Consistent marginals for the spin-½ XXZ two-leg ladder

Each cell n ∈ ℤ has spins aₙ and bₙ of length ½ (ħ = 1), and

H = Σₙ [aˣₙaˣₙ₊₁ + aʸₙaʸₙ₊₁ + bˣₙbˣₙ₊₁ + bʸₙbʸₙ₊₁ + 3 (aᶻₙaᶻₙ₊₁ + bᶻₙbᶻₙ₊₁) + 0.75 (aˣₙbˣₙ + aʸₙbʸₙ) + 2.25 aᶻₙbᶻₙ].

Bound the ground-state energy per cell, e, by requiring a cluster's density matrix to look translation invariant.

Gaps and percentages come from the printed, rounded numbers, unless stated otherwise.

On the consecutive sites a₁, b₁, a₂, b₂, a₃ (written a₁…a₃), sharing each term equally among its copies gives

K = (1/2) (aˣ₁aˣ₂ + aʸ₁aʸ₂ + aˣ₂aˣ₃ + aʸ₂aʸ₃) + bˣ₁bˣ₂ + bʸ₁bʸ₂ + (3/2) (aᶻ₁aᶻ₂ + aᶻ₂aᶻ₃) + 3 bᶻ₁bᶻ₂ + (3/8) (aˣ₁bˣ₁ + aʸ₁bʸ₁ + aˣ₂bˣ₂ + aʸ₂bʸ₂) + (9/8) (aᶻ₁bᶻ₁ + aᶻ₂bᶻ₂),

whose translates add up to H. The sectors of K begin at −2.38081 for total Sᶻ = ±½ (10 states), −0.565 for ±3/2 (5) and 2.0625 for ±5/2 (1). So e ≥ −2.3809 (bounds are verified and rounded outwards). Averaged over translations, the true state has the same reduced density matrix (marginal) on a₁b₁a₂ and a₂b₂a₃, and minimizing ⟨K⟩ under that condition raises the bound to −2.3673. To see what matters, each row below requires one more operator to have the same mean on all its copies in the cluster. Each was picked for its gain and simplicity, from up to 13 tried at that step. Any last rows that gained almost nothing are left out.

operator | copies' means in the previous optimal density matrix | e ≥ | part of the full gain so far | lost if only this row is dropped (from unrounded values)
bˣₙaˣₙ₊₁ + bʸₙaʸₙ₊₁ | 0.033, 0.017 | −2.3747 | 46% | 59%
aᶻₙbᶻₙ | −0.172, −0.161 | −2.3702 | 79% | 25%
bᶻₙaᶻₙ₊₁ | 0.161, 0.155 | −2.3688 | 89% | 12%
aˣₙbˣₙ + aʸₙbʸₙ | −0.066, −0.044 | −2.3676 | 98% | 9%

The multipliers of these conditions add terms that cancel between translates. Rounded, they give the certificate

K′ = 0.5 (aˣ₁aˣ₂ + aʸ₁aʸ₂) + 0.5 (aˣ₂aˣ₃ + aʸ₂aʸ₃) + bˣ₁bˣ₂ + bʸ₁bʸ₂ + 1.5 aᶻ₁aᶻ₂ + 1.5 aᶻ₂aᶻ₃ + 3 bᶻ₁bᶻ₂ + 0.25 (aˣ₁bˣ₁ + aʸ₁bʸ₁) + 0.5 (aˣ₂bˣ₂ + aʸ₂bʸ₂) + 0.25 aᶻ₁bᶻ₁ + 2 aᶻ₂bᶻ₂ + 0.75 (bˣ₁aˣ₂ + bʸ₁aʸ₂) − 0.75 (bˣ₂aˣ₃ + bʸ₂aʸ₃) + 0.5 bᶻ₁aᶻ₂ − 0.5 bᶻ₂aᶻ₃.

The sectors of K′ begin at −2.3678 for total Sᶻ = ±½, −0.898 for ±3/2 and 2.0625 for ±5/2. So e ≥ −2.3678. The last row's −2.3676 uses the multipliers before rounding, and the full −2.3673 uses all the conditions, in separate certificates.

Matrix-product states of bond dimension χ give e ≤ −2.132 (χ = 2), −2.1805 (χ = 4) and −2.1809 (χ = 8 to 32). The best product state found has −2.0625, so the correlation energy is about 0.1184. The table's three lower bounds impose no condition, equal means for the terms of H, and equal marginals. The gap from the third to −2.1809 is given relative to the correlation energy.

best cluster tried of each length | states | no condition | terms of H | marginals | gap | time
a₁…b₂ | 16 | −2.677 | −2.677 | −2.677 | 419% | 0.04 s
a₁…a₃ | 32 | −2.3809 | −2.376 | −2.3673 | 157% | 0.05 s
b₁…a₄ | 64 | −2.251 | −2.247 | −2.207 | 22% | 0.06 s
a₁…a₄ | 128 | −2.244 | −2.201 | −2.195 | 12% | 0.1 s
a₁…b₄ | 256 | −2.247 | −2.195 | −2.195 | 12% | 0.3 s
a₁…a₅ | 512 | −2.225 | −2.1864 | −2.1841 | 2.7% | 4 s

Hence −2.1841 ≤ e ≤ −2.1809. The lower bound comes from the marginals on a₁…a₅, by a separate certificate that is not printed. On a₁…a₅, operators outside H close 42% of the gap left at −2.1864.

uncertified mean | optimum on 5 spins | on 9 | trial state
aˣₙaˣₙ₊₁ + aʸₙaʸₙ₊₁ | −0.183 | −0.099 | −0.094
bˣₙbˣₙ₊₁ + bʸₙbʸₙ₊₁ | −0.360 | −0.100 | −0.094
aᶻₙaᶻₙ₊₁ | −0.227 | −0.236 | −0.237
bᶻₙbᶻₙ₊₁ | −0.246 | −0.235 | −0.237
aˣₙbˣₙ + aʸₙbʸₙ | −0.050 | −0.069 | −0.064
aᶻₙbᶻₙ | −0.163 | −0.231 | −0.232
bˣₙaˣₙ₊₁ + bʸₙaʸₙ₊₁ | 0.028 | 0.014 | 0.012
bᶻₙaᶻₙ₊₁ | 0.161 | 0.226 | 0.228

The optimum has entropy 1.00 bits on a₁…a₃ but 1.77 on a₁b₁a₂, a drop that no translation-invariant state can have. On a₁…a₅ the drop is 0.28 bits.

With coefficient g on O = aᶻₙbᶻₙ, equal marginals within a₁…b₄ and freshly optimized trial states with χ ≤ 16 give:

g | e ≥ | e ≤ | product state | gap | ⟨O⟩ at the optimum | in the trial state
0.5625 | −1.854 | −1.802 | −1.641 | 32% | −0.150 | −0.213
1.125 | −1.954 | −1.924 | −1.781 | 21% | −0.197 | −0.222
2.25 | −2.195 | −2.1809 | −2.0625 | 12% | −0.225 | −0.232
3.375 | −2.4542 | −2.4458 | −2.3438 | 8.2% | −0.235 | −0.238
4.5 | −2.7214 | −2.7155 | −2.6250 | 6.5% | −0.240 | −0.241